Density-matrix bounds for HPNH as the P–N bond stretches, (6e, 5o)

The model geometry is planar Cs, with these bond lengths in Å: P–N 1.58; N–H1 1.03; P–H2 1.45. Angles: H1–N–P 109°, H2–P–N 99°. Dihedral: H1–N–P–H2 180°. From there P–N is set to r = 1.3, 1.58, 1.9, 2.3, 2.7, 3.2 and 4 Å, the pieces moving rigidly. At each point H is the Coulomb Hamiltonian of 6 electrons in the 5 natural orbitals of a ¹A′ CASSCF/cc-pVDZ solution, with 9 inner orbitals (8 a′, 1 a″) kept full. This finite model is defined by its integrals in double precision, and its lower bounds say nothing about the continuum.

Orbitals at 1.58 Å (Cs labels; main atomic weights):
1 (a′): on P; P 3s 72%, P 3p 18%
2 (a′): σ(P–N); N 2p 59%, P 3p 35%
3 (a″): π(P–N); N 2p 56%, P 3p 43%
4 (a″): π*(P–N); P 3p 56%, N 2p 43%
5 (a′): σ*(P–N); P 3p 48%, N 2p 24%

E(r) is H's lowest singlet eigenvalue, in millihartree (mEh) from −396.301 hartree. The correlation energy will mean its depth below the restricted Hartree–Fock solution of H that is reached from Φ, the closed-shell determinant of these orbitals with most weight in that state. How do the lower bounds hold up along this path, and do MP2 or coupled cluster fall below them?

Energy bounds are rounded outwards (lower ones down, upper ones up), and MP2, CCSD and CCSD(T) energies towards E. The bounds' gaps, and the percentages that follow, come from the printed numbers, and are rounded up where marked ≤.

⟨H⟩ is linear in the one- and two-electron density matrices (the moments), so its minimum under conditions that every state obeys is a lower bound, here certified in interval arithmetic. The minimizing moments are called the optimum. With annihilators a, occupations n = a†a and their total N, ⟨B†B⟩ ≥ 0 for any linear combination B of monomials aa (D), a†a† (Q) or a†a (G). For aaa (T1) or a†aa (T2), the three-electron terms cancel in ⟨B†B + BB†⟩ ≥ 0. The moments are spin-invariant, and obey the sum rules ⟨X(N − 6)⟩ = ⟨XS_z⟩ = 0 for X = 1 or a†a.

Full CI gives the trial state Ψ (¹A′), which is numerically exact, so the gaps below are the lower bounds' own slack.
r | natural occupations | weight of Φ | correlation energy | E ≤
1.3 Å | 2.00 1.99 1.96 0.05 0.02 | 0.97 | 48.1 | 66.100
1.58 Å | 2.00 1.97 1.91 0.10 0.03 | 0.94 | 70.3 | −70.196
1.9 Å | 1.99 1.94 1.79 0.21 0.06 | 0.87 | 108 | −40.837
2.3 Å | 2.00 1.82 1.53 0.47 0.18 | 0.70 | 159 | 21.186
2.7 Å | 2.00 1.54 1.23 0.77 0.46 | 0.46 | 164 | 50.534
3.2 Å | 2.00 1.26 1.07 0.93 0.74 | 0.29 | 168 | 58.730
4 Å | 2.00 1.08 1.01 0.99 0.92 | 0.21 | 172 | 60.951

Lower bounds, with each gap as a share of the correlation energy:
r | DQ | DQG | DQG+T1 | DQG+T1+T2
1.3 Å | −27.8 (195%) | 64.228 (3.9%) | 65.443 (1.4%) | 66.074 (0.054%)
1.58 Å | −221.1 (215%) | −73.40 (4.6%) | −71.671 (2.1%) | −70.303 (0.15%)
1.9 Å | −300 (240%) | −46.52 (5.3%) | −43.75 (2.7%) | −41.339 (0.46%)
2.3 Å | −391 (259%) | 13.37 (4.9%) | 17.83 (2.1%) | 20.159 (0.65%)
2.7 Å | −476 (321%) | 46.33 (2.6%) | 49.235 (0.79%) | 50.152 (0.23%)
3.2 Å | −546 (360%) | 57.007 (1.0%) | 58.586 (0.086%) | 58.704 (0.015%)
4 Å | −611 (391%) | 60.761 (0.11%) | 60.944 (0.0041%) | 60.949 (≤ 0.0012%)
mean seconds | 0.02 | 0.04 | 0.06 | 0.2

Next is the DQG optimum, uncertified. An eigenvalue is the least value of a condition's mean square over B with coefficients of norm 1 (– if above −10⁻⁵).
r | DQG gap | largest difference from Ψ's occupations | T1 eigenvalue | T2 eigenvalue | gap closed by T1
1.3 Å | 1.872 | 0.0038 | −0.0019 | −0.0034 | 65%
1.58 Å | 3.204 | 0.0089 | −0.0032 | −0.0051 | 54%
1.9 Å | 5.683 | 0.017 | −0.0075 | −0.015 | 49%
2.3 Å | 7.816 | 0.060 | −0.026 | −0.043 | 57%
2.7 Å | 4.204 | 0.021 | −0.040 | −0.067 | 69%
3.2 Å | 1.723 | 0.045 | −0.064 | −0.11 | 92%
4 Å | 0.190 | 0.020 | −0.075 | −0.13 | 96%

At 1.58 Å, Ψ has the leading weights |22200⟩ 0.938, |22020⟩ 0.038, |21111⟩ 0.014 (digits are occupations of that point's natural orbitals, in order). The DQG optimum violates T1, for example on orbitals 1 [on P], 2 [σ(P–N)] and 5 [σ*(P–N)]. Take B₁ = a₂↑a₁↓a₁↑ and B₂ = a₅↓a₅↑a₂↑ (braces are anticommutators).
rounded mean of | Ψ | DQG
{B₁†, B₁} = n₁↑n₁↓n₂↑ + (1−n₁↑)(1−n₁↓)(1−n₂↑) = 1 − n₁↑ − n₁↓ − n₂↑ + n₁↑n₁↓ + n₁↑n₂↑ + n₁↓n₂↑ | 0.9838 | 0.9836
{B₂†, B₂} = n₂↑n₅↑n₅↓ + (1−n₂↑)(1−n₅↑)(1−n₅↓) | 0.0011 | 0.0006
{B₁†, B₂} = [n₂↑ + (1−n₂↑)]a†₁↑a†₁↓a₅↓a₅↑ = a†₁↑a†₁↓a₅↓a₅↑ | −0.0216 | −0.0332
In the last column the cross term's size exceeds the Cauchy–Schwarz limit √(0.9836×0.0006) = 0.0243. For B = B₁ + 21B₂, ⟨B†B + BB†⟩ = 0.9836 + 441×0.0006 − 42×0.0332 = −0.1462, against 0.5617 in Ψ. Alone, this 2×2 block gives E ≥ −73.35, closing 1.6% of the gap.

That optimum also violates T2, for example on orbitals 2 [σ(P–N)], 3 [π(P–N)], 4 [π*(P–N)] and 5 [σ*(P–N)]. Take B₁ = a†₂↓a₃↑a₂↑ and B₂ = a†₄↓a₅↑a₂↑.
rounded mean of | Ψ | DQG
{B₁†, B₁} = n₂↑(1−n₂↓)n₃↑ + (1−n₂↑)n₂↓(1−n₃↑) = n₂↓ − n₂↑n₂↓ + n₂↑n₃↑ − n₂↓n₃↑ | 0.0047 | 0.0045
{B₂†, B₂} = n₂↑(1−n₄↓)n₅↑ + (1−n₂↑)n₄↓(1−n₅↑) | 0.0012 | −0.0001
{B₁†, B₂} = [n₂↑ + (1−n₂↑)]a†₃↑a†₄↓a₅↑a₂↓ = a†₃↑a†₄↓a₅↑a₂↓ | 0.0016 | 0.0020
The last column's −0.0001 for B₂ is already impossible, and the cross term makes it worse. For B = B₁ − 2B₂, ⟨B†B + BB†⟩ = 0.0045 − 4×0.0001 − 4×0.0020 = −0.0039, against 0.0031 in Ψ. Alone, this 2×2 block gives E ≥ −73.37, closing 0.9% of the gap.

At 2.3 Å, where the DQG gap is largest in mEh, Ψ has the leading weights |22200⟩ 0.701, |22020⟩ 0.184, |21111⟩ 0.046. The DQG optimum violates T2, for example on orbitals 2 [σ(P–N)], 3 [π(P–N)], 4 [π*(P–N)] and 5 [σ*(P–N)]. Take B₁ = a†₂↓a₄↑a₃↑ and B₂ = a†₄↓a₅↑a₄↑.
rounded mean of | Ψ | DQG
{B₁†, B₁} = (1−n₂↓)n₃↑n₄↑ + n₂↓(1−n₃↑)(1−n₄↑) = n₂↓ − n₂↓n₃↑ − n₂↓n₄↑ + n₃↑n₄↑ | 0.001 | −0.001
{B₂†, B₂} = n₄↑(1−n₄↓)n₅↑ + (1−n₄↑)n₄↓(1−n₅↑) | 0.000 | −0.003
{B₁†, B₂} = −[n₄↑ + (1−n₄↑)]a†₃↑a†₄↓a₅↑a₂↓ = −a†₃↑a†₄↓a₅↑a₂↓ | 0.000 | −0.011
The last column's −0.003 for B₂ is already impossible, and the cross term makes it worse. For B = B₁ + B₂, ⟨B†B + BB†⟩ = −0.001 − 0.003 − 2×0.011 = −0.026, against 0.001 in Ψ. Alone, this 2×2 block gives E ≥ 14.81, closing 18% of the gap.

That optimum also violates T1, for example on orbitals 2 [σ(P–N)], 3 [π(P–N)], 4 [π*(P–N)] and 5 [σ*(P–N)]. Take B₁ = a₅↑a₂↓a₂↑ and B₂ = a₄↓a₃↑a₂↑.
rounded mean of | Ψ | DQG
{B₁†, B₁} = n₂↑n₂↓n₅↑ + (1−n₂↑)(1−n₂↓)(1−n₅↑) = 1 − n₂↑ − n₂↓ − n₅↑ + n₂↑n₂↓ + n₂↑n₅↑ + n₂↓n₅↑ | 0.002 | 0.000
{B₂†, B₂} = n₂↑n₃↑n₄↓ + (1−n₂↑)(1−n₃↑)(1−n₄↓) | 0.001 | −0.002
{B₁†, B₂} = [n₂↑ + (1−n₂↑)]a†₂↓a†₅↑a₄↓a₃↑ = a†₂↓a†₅↑a₄↓a₃↑ | 0.000 | 0.011
The last column's −0.002 for B₂ is already impossible, and the cross term makes it worse. For B = B₁ − B₂, ⟨B†B + BB†⟩ = 0.000 − 0.002 − 2×0.011 = −0.024, against 0.003 in Ψ. Alone, this 2×2 block gives E ≥ 14.70, closing 17% of the gap.

At 4 Å, Ψ has the leading weights |21111⟩ 0.246, |22200⟩ 0.213, |22020⟩ 0.205. The DQG optimum violates T1, for example on orbitals 2 [σ(P–N)], 3 [π(P–N)], 4 [π*(P–N)] and 5 [σ*(P–N)]. Take B₁ = a₄↓a₄↑a₂↑ and B₂ = a₅↓a₄↑a₃↑.
rounded mean of | Ψ | DQG
{B₁†, B₁} = n₂↑n₄↑n₄↓ + (1−n₂↑)(1−n₄↑)(1−n₄↓) = 1 − n₂↑ − n₄↑ − n₄↓ + n₂↑n₄↑ + n₂↑n₄↓ + n₄↑n₄↓ | 0.376 | 0.498
{B₂†, B₂} = n₃↑n₄↑n₅↓ + (1−n₃↑)(1−n₄↑)(1−n₅↓) | 0.164 | 0.001
{B₁†, B₂} = [n₄↑ + (1−n₄↑)]a†₂↑a†₄↓a₅↓a₃↑ = a†₂↑a†₄↓a₅↓a₃↑ | 0.248 | 0.167
In the last column the cross term's size exceeds the Cauchy–Schwarz limit √(0.498×0.001) = 0.022. For B = B₁ − 2B₂, ⟨B†B + BB†⟩ = 0.498 + 4×0.001 − 4×0.167 = −0.166, against 0.040 in Ψ. Alone, this 2×2 block, the better of two tried, gives E ≥ 60.848, closing 46% of the gap.

MP2, CCSD (iterated from the CISD amplitudes) and CCSD(T) are floating-point values for the same H, on the restricted Hartree–Fock solution that Φ relaxes to. A value below a lower bound is marked with the first rung that shows it. A – means that the method was not run, the reference being too poor, or did not converge. Unmarked values lie above E.
r | HOMO–LUMO gap (hartree) | MP2 | CCSD | CCSD(T)
1.3 Å | 0.76 | 75.7 | 66.42 | 66.217
1.58 Å | 0.56 | −56.5 | −69.52 | −69.79
1.9 Å | 0.41 | −24.0 | −38.86 | −39.05
2.3 Å | 0.31 | 117.8 | 33.2 | 0.6 < DQG
2.7 Å | 0.32 | 205.6 | – | –
3.2 Å | 0.31 | 220.3 | – | –
4 Å | 0.31 | 227.1 | – | –
CCSD(T) is below this H's exact energy at 2.3 Å, by at least 20.159 − 0.6 = 19.559 mEh (12% of the correlation energy).

One point's lower bound and another's upper bound enclose E(4 Å) − E(1.58 Å), which the trial energies put at 131.147.
conditions | at least | at most | width over that
DQG | 60.761 − (−70.196) = 130.957 | 60.951 − (−73.40) = 134.351 | 2.6%
DQG+T1 | 60.944 − (−70.196) = 131.14 | 60.951 − (−71.671) = 132.622 | 1.1%
DQG+T1+T2 | 60.949 − (−70.196) = 131.145 | 60.951 − (−70.303) = 131.254 | 0.083%
DQG proves that 1.58 Å is the lowest of these points in this orbital space, whereas DQ cannot rule out 1.9 Å, 2.3 Å, 2.7 Å, 3.2 Å or 4 Å.